Consistent marginals for the spin-½ Ising chain with a field along z and a Dzyaloshinskii–Moriya term

Each site n ∈ ℤ has a spin Sₙ of length ½ (ħ = 1), and

H = Σₙ [−SˣₙSˣₙ₊₁ − 0.25 Sᶻₙ + SᶻₙSˣₙ₊₁ − SˣₙSᶻₙ₊₁].

Bound the ground-state energy per site, e, by requiring a cluster's density matrix to look translation invariant.

Gaps and percentages come from the printed, rounded numbers, unless stated otherwise.

On S₁S₂, sharing each term equally among its copies gives

K = −Sˣ₁Sˣ₂ − (1/8) (Sᶻ₁ + Sᶻ₂) + Sᶻ₁Sˣ₂ − Sˣ₁Sᶻ₂,

whose translates add up to H. The lowest of the 4 levels of K is −√21/8 ≈ −0.57282. So e ≥ −0.5729 (bounds are verified and rounded outwards). Averaged over translations, the true state has the same reduced density matrix (marginal) on S₁ and S₂, and minimizing ⟨K⟩ under that condition raises the bound to −0.5591. To see what matters, each row below requires one more operator to have the same mean on all its copies in the cluster. Each was picked for its gain and simplicity, from up to 13 tried at that step.

operator | copies' means in the previous optimal density matrix | e ≥ | part of the full gain so far
Sˣₙ | 0.07, −0.07 | −0.5591 | 100%

The multipliers of these conditions add terms that cancel between translates. Rounded, they give the certificate

K′ = −Sˣ₁Sˣ₂ − 0.125 Sᶻ₁ − 0.125 Sᶻ₂ + Sᶻ₁Sˣ₂ − Sˣ₁Sᶻ₂ + 0.25 Sˣ₁ − 0.25 Sˣ₂.

On ↑↑, ↑↓, ↓↑, ↓↓ the matrix is [[−0.125, 0.125, −0.125, −0.25], [0.125, 0, −0.25, 0.375], [−0.125, −0.25, 0, −0.375], [−0.25, 0.375, −0.375, 0.125]]. The lowest of the 4 levels of K′ is −0.5599. The lowest is a root of 256λ³ − 64λ² − 100λ + 9. So e ≥ −0.5599. The last row's −0.5591 uses the multipliers before rounding, in a separate certificate.

On S₁S₂S₃, equal shares give −0.4471, and equal marginals on S₁S₂ and S₂S₃ give −0.4016.

operator | copies' means in the previous optimal density matrix | e ≥ | part of the full gain so far | lost if only this row is dropped (from unrounded values)
Sˣₙ | 0.27, 0.00, −0.27 | −0.4101 | 81% | 84%
SᶻₙSˣₙ₊₁ | −0.174, −0.115 | −0.4083 | 85% | 18%
SᶻₙSˣₙ₊₁ − SˣₙSᶻₙ₊₁ | −0.25, −0.33 | −0.4036 | 96% | 11%
Sᶻₙ | 0.083, 0.028, 0.083 | −0.4016 | 100% | 4%

Rounded, the multipliers of these conditions give

K″ = −0.5 Sˣ₁Sˣ₂ − 0.5 Sˣ₂Sˣ₃ − 0.05 Sᶻ₁ − 0.15 Sᶻ₂ − 0.05 Sᶻ₃ + 0.63 (Sᶻ₁Sˣ₂ − Sˣ₁Sᶻ₂) + 0.37 (Sᶻ₂Sˣ₃ − Sˣ₂Sᶻ₃) + 0.09 Sˣ₁ − 0.09 Sˣ₃ − 0.26 Sᶻ₁Sˣ₂ + 0.26 Sᶻ₂Sˣ₃.

The lowest of the 8 levels of K″ is −0.40461. So e ≥ −0.4047. The last row's −0.4016 uses the multipliers before rounding, in a separate certificate.

Matrix-product states of bond dimension χ give e ≤ −0.359 (χ = 2), −0.3652 (χ = 4), −0.3660 (χ = 8), −0.3661 (χ = 16) and −0.3662 (χ = 32). The best product state found has −0.2933, so the correlation energy is about 0.0729. The table's three lower bounds impose no condition, equal means for the terms of H, and equal marginals. The gap from the third to −0.3662 is given relative to the correlation energy.

cluster | states | no condition | terms of H | marginals | gap | time
S₁S₂ | 4 | −0.5729 | −0.5729 | −0.5591 | 265% | 0.01 s
S₁S₂S₃ | 8 | −0.4471 | −0.446 | −0.4016 | 49% | 0.01 s
S₁…S₄ | 16 | −0.433 | −0.406 | −0.399 | 45% | 0.02 s
S₁…S₅ | 32 | −0.407 | −0.390 | −0.380 | 19% | 0.03 s
S₁…S₆ | 64 | −0.403 | −0.385 | −0.379 | 18% | 0.2 s
S₁…S₇ | 128 | −0.395 | −0.379 | −0.3720 | 8.0% | 3 s

Hence −0.3720 ≤ e ≤ −0.3662. The lower bound comes from the marginals on S₁…S₇, by a separate certificate that is not printed. On S₁…S₇, operators outside H close 55% of the gap left at −0.379.

uncertified mean (a selection) | optimum on 2 spins | on 7 | trial state
SˣₙSˣₙ₊₁ | 0.112 | 0.078 | 0.084
Sᶻₙ | 0.000 | 0.055 | 0.058
SᶻₙSˣₙ₊₁ − SˣₙSᶻₙ₊₁ | −0.447 | −0.281 | −0.268

The optimum has entropy under 0.01 bits on S₁S₂ but 1.00 on S₁, a drop that no translation-invariant state can have. On S₁…S₇ the drop is 0.23 bits.

With coefficient g on O = SᶻₙSˣₙ₊₁ − SˣₙSᶻₙ₊₁, equal marginals within S₁…S₆ and freshly optimized trial states with χ ≤ 16 give:

g | e ≥ | e ≤ | product state | gap | ⟨O⟩ at the optimum | in the trial state
0.25 | −0.26603 | −0.26588 | −0.26563 | 60% | 0.000 | 0.000
0.5 | −0.26603 | −0.26588 | −0.26563 | 60% | 0.000 | 0.000
1 | −0.379 | −0.3661 | −0.2933 | 18% | −0.286 | −0.268
1.5 | −0.530 | −0.508 | −0.402 | 21% | −0.312 | −0.297
2 | −0.689 | −0.660 | −0.520 | 21% | −0.322 | −0.306